Certified bond orders and charges of a 10-site piece of the triangular lattice in the attractive Hubbard model

The sites, with one orbital each, lie on a triangular grid:

 1   2
   3   4   5   6
         7       8
           9  10

The 13 nearest-neighbour bonds are 1–2–3–4–5–6, 9–10, 1–3, 2–4, 4–7, 5–7, 6–8, 7–9 and 8–10. The Hamiltonian is H = −t Σ hᵢⱼ + U Σ nᵢ↑nᵢ↓, where hᵢⱼ = Σσ (c†ᵢσ cⱼσ + h.c.) hops along a bond. Here t = 1 and U = −4, so energies are in units of t.

Consider the lowest state of this finite lattice model with 10 electrons and total spin S = Sᶻ = 0, or the equal mixture if there are several. We bound its expectation values of 12 local operators X, such as h₈,₁₀, n₆, n₂↑n₂↓ and S₈·S₁₀. A bond's order is ⟨hᵢⱼ⟩/2.

Bounds are rounded outwards (lower ones down, upper ones up, after a tiny safety margin that can shift even round values). Ratios and percentages come from the printed numbers.

The one-electron levels are −2.928, −2, −1.277, −1, 0.277, 1 (three times), 1.928 and 2, so 10 free electrons close a shell below a gap of 0.723. A Lanczos vector of spin 0 over 63,504 determinants shows that the lowest singlet has ⟨H⟩ ≤ −26.8784, against −25.4488 for the best determinant found, a correlation energy of 1.4296. So that singlet's ⟨X⟩ lies between the least and greatest values over all moments that obey its ceiling on ⟨H⟩, make ⟨A†B⟩ a positive semidefinite matrix, and have ⟨A†Z⟩ = 0 for Z = Σnᵢ − 10 and the total Sᶻ and S⁺. They are also invariant under spin rotations and the four permutations of the sites that preserve H. A and B run over 1, cᵢσ, nᵢ, nᵢ↑nᵢ↓, cᵢ↑cᵢ↓ and the spins Sᵢ and the families below, together with adjoints, spin-rotated images and i ↔ j.

level | added | moments | ⟨H⟩ ≥ | room under the ceiling | room/correlation energy | seconds for all X
1 | nᵢ↓cᵢ↑ on the 10 sites | 224 | −27.9474 | 1.0690 | 75% | 2.1
2 | c†ⱼ↓cᵢ↑cᵢ↓ on the 13 bonds | 489 | −27.7627 | 0.8843 | 62% | 6.3
3 | nᵢcⱼ↑ on the 13 bonds; c†c and cc on all 45 pairs (the D, Q and G conditions) | 1745 | −27.1340 | 0.2556 | 18% | 130
4 | stationarity conditions, ⟨[H, A†B]⟩ = 0, true of any eigenstate, for A and B of the form cᵢ↑ or nᵢ↓cᵢ↑ | 1763 | −27.1142 | 0.2358 | 16% | 120

Each end of each interval on ⟨X⟩ has its own verified certificate.

X | free electrons | level 1 | level 2 | level 3 | level 4 | symmetry-averaged trial state
h₁₂ | 0.927 | [−0.08, 1.41] | [−0.03, 1.37] | [0.237, 1.221] | [0.358, 1.111] | 0.841
h₂₃ | 1.313 | [−0.53, 1.83] | [−0.38, 1.78] | [0.285, 1.486] | [0.417, 1.278] | 0.982
h₂₄ | 0.879 | [−0.13, 1.33] | [0.00, 1.30] | [0.328, 1.153] | [0.443, 1.041] | 0.757
h₄₅ | 0.723 | [−0.11, 1.37] | [−0.04, 1.32] | [0.256, 1.124] | [0.360, 1.022] | 0.716
h₈,₁₀ | 1.430 | [−0.40, 1.93] | [−0.27, 1.90] | [0.397, 1.649] | [0.547, 1.419] | 1.125
h₈,₁₀ − h₄₅ | 0.707 | [−1.38, 1.60] | [−1.19, 1.50] | [−0.441, 1.082] | [−0.238, 0.843] | 0.409
n₂ | 0.656 | [0.13, 1.79] | [0.16, 1.71] | [0.328, 1.194] | [0.434, 1.132] | 0.614
n₆ | 1.160 | [0.25, 1.93] | [0.33, 1.91] | [0.708, 1.757] | [0.835, 1.695] | 1.284
n₁↑n₁↓ | 0.426 | [−0.01, 1.01] | [−0.01, 1.01] | [0.104, 0.952] | [0.165, 0.897] | 0.543
n₂↑n₂↓ | 0.108 | [0.00, 0.86] | [0.00, 0.81] | [0.059, 0.519] | [0.100, 0.484] | 0.189
S₄·S₅ | −0.049 | [−0.39, 0.39] | [−0.36, 0.36] | [−0.110, 0.020] | [−0.095, 0.007] | −0.042
S₈·S₁₀ | −0.192 | [−0.43, 0.43] | [−0.39, 0.39] | [−0.192, 0.014] | [−0.132, −0.013] | −0.078

Level 4 proves that the interaction raises ⟨S₈·S₁₀⟩. No level proves that ⟨h₈,₁₀⟩ > ⟨h₄₅⟩ or that the interaction raises ⟨n₂↑n₂↓⟩, as in the trial state. Subtracting level 4's intervals of h₈,₁₀ and h₄₅ would give [−0.475, 1.059], 1.42 times as wide as bounding the difference itself. Stationarity narrows the intervals by 14% for n₁↑n₁↓ up to 42% for S₈·S₁₀.

A worse trial state raises the ceiling. At level 3 the interval for h₄₅ then grows like this:

ceiling raised by | room | interval | width/√room
0 | 0.2556 | [0.256, 1.124] | 1.7
0.3 | 0.5556 | [0.052, 1.264] | 1.6
0.8 | 1.0556 | [−0.174, 1.369] | 1.5
4 | 4.2556 | [−1.029, 1.415] | 1.2

From the first row to the third, the width goes as the room to the power 0.41.